Three bosons on a ring with two barriers

Three bosons (ħ = m = 1) move in the continuum on a ring of circumference 10, with −5 ≤ x ≤ 5, in the potential v(x) = χ[−1.25, −0.75] + 2χ[0.5, 1.5], where χ is 1 on its interval and 0 elsewhere. They have the Gaussian repulsion w(r) = 2 exp(−r²) along the chord r = (10/π)|sin(πΔx/10)|. E is the lowest level without flux. What does a flux Φ of half a quantum do?

Bounds, including those on one-particle levels, are rounded outwards (lower ones down, upper ones up). Gaps come from the printed numbers.

The lowest one-particle levels are:
Φ | orbital | free wavenumber | energy to first order in v | certified at least
0 | 1 | 0 | 0 + 0.250 | 0.064
0 | 2, 3 | ±(1/5)π | 0.197 + 0.250 ± 0.150 | 0.263, 0.500
0 | 4, 5 | ±(2/5)π | 0.790 + 0.250 ± 0.172 | 0.879, 1.134
½ | 1, 2 | ±(1/10)π | 0.049 + 0.250 ± 0.217 | 0.067, 0.246
Dropping w gives E ≥ 3 × 0.064 = 0.192.

A preliminary trial state gives E ≤ 0.93. Bazley's inequality w ≥ P[P(w + c)⁻¹P]⁻¹P − c holds for any projection P and shift c > 0. If P keeps the orbital products with energy under the cutoff 0.93 + 3c, all others stay at or above 0.93, and a finite matrix gives the bound. Projected singly, the pairs in the orbitals (1,1,1), even or odd under exchange, would trade means for harmonic means:
pair | number | ⟨w⟩ | 1/⟨1/(w + 0.02)⟩ − 0.02
(1,1) even | 3 | 0.584 | 0.039
First order is about 0.192 + 3 × 0.584 ≈ 1.944. The cutoff 0.99 keeps six states and gives 0.443. The best trial state's main configurations in the first eight orbitals have these uncertified weights.
orbitals | energy | in that matrix's lowest state | in the best trial state
(1,1,1) | 3 × 0.064 = 0.192 | 0.8817 | 0.3621
(1,1,3) | 2 × 0.064 + 0.500 = 0.628 | 0.0553 | 0.3091
(1,2,2) | 0.064 + 2 × 0.263 = 0.590 | 0.0534 | 0.1594
(3,3,3) | 3 × 0.500 = 1.500 | left out | 0.0251
(2,3,4) | 0.263 + 0.500 + 0.879 = 1.642 | left out | 0.0206
(2,2,4) | 2 × 0.263 + 0.879 = 1.405 | left out | 0.0196
(2,2,5) | 2 × 0.263 + 1.134 = 1.660 | left out | 0.0162
all others | – | 0.0096 | 0.0879

Rayleigh–Ritz gives upper bounds, and gaps are relative to w's effect, 0.734.
c | cutoff | states | lower | upper | gap | time
0.02 | 0.99 | 6 | 0.44 | 1.18 | 101% | 40 ms
0.2 | 1.53 | 16 | 0.80 | 1.10 | 41% | 40 ms
0.7 | 3.03 | 46 | 0.916 | 0.931 | 2.0% | 50 ms
2 | 6.93 | 160 | 0.92574 | 0.92597 | 0.031% | 70 ms
5 | 15.93 | 562 | 0.925857 | 0.925927 | 0.0095% | 0.26 s
10 | 30.93 | 1499 | 0.925867 | 0.925923 | 0.0076% | 2.0 s
At the fixed cutoff 15.93, c = 0.25 gives 0.925764, c = 2.5 gives 0.925847, c = 5 gives 0.925857 and c = 5.5 gives only the omitted states' 15.93 − 3 × 5.5 = −0.57. Altogether 0.925867 ≤ E ≤ 0.925923.

The same method encloses the other state.
state | bound without w | main orbitals and weight | lower | upper | minus E
lowest level at Φ = ½ | 0.201 | (1,1,1), 31% | 0.973753 | 0.973799 | [0.047830, 0.047932]
The flux raises the ground state by between 0.047830 and 0.047932.

Other repulsions give:
w | ground state at Φ = 0 | at Φ = ½ | shift
0.2 exp(−r²) | [0.34597, 0.34600] | [0.36103, 0.36106] | [0.01503, 0.01509]
0.5 exp(−r²) | [0.51501, 0.51505] | [0.53912, 0.53915] | [0.02407, 0.02414]
exp(−r²) | [0.70651, 0.70656] | [0.74279, 0.74283] | [0.03623, 0.03632]
3 exp(−r²) | [1.04700, 1.04711] | [1.09630, 1.09640] | [0.04919, 0.04940]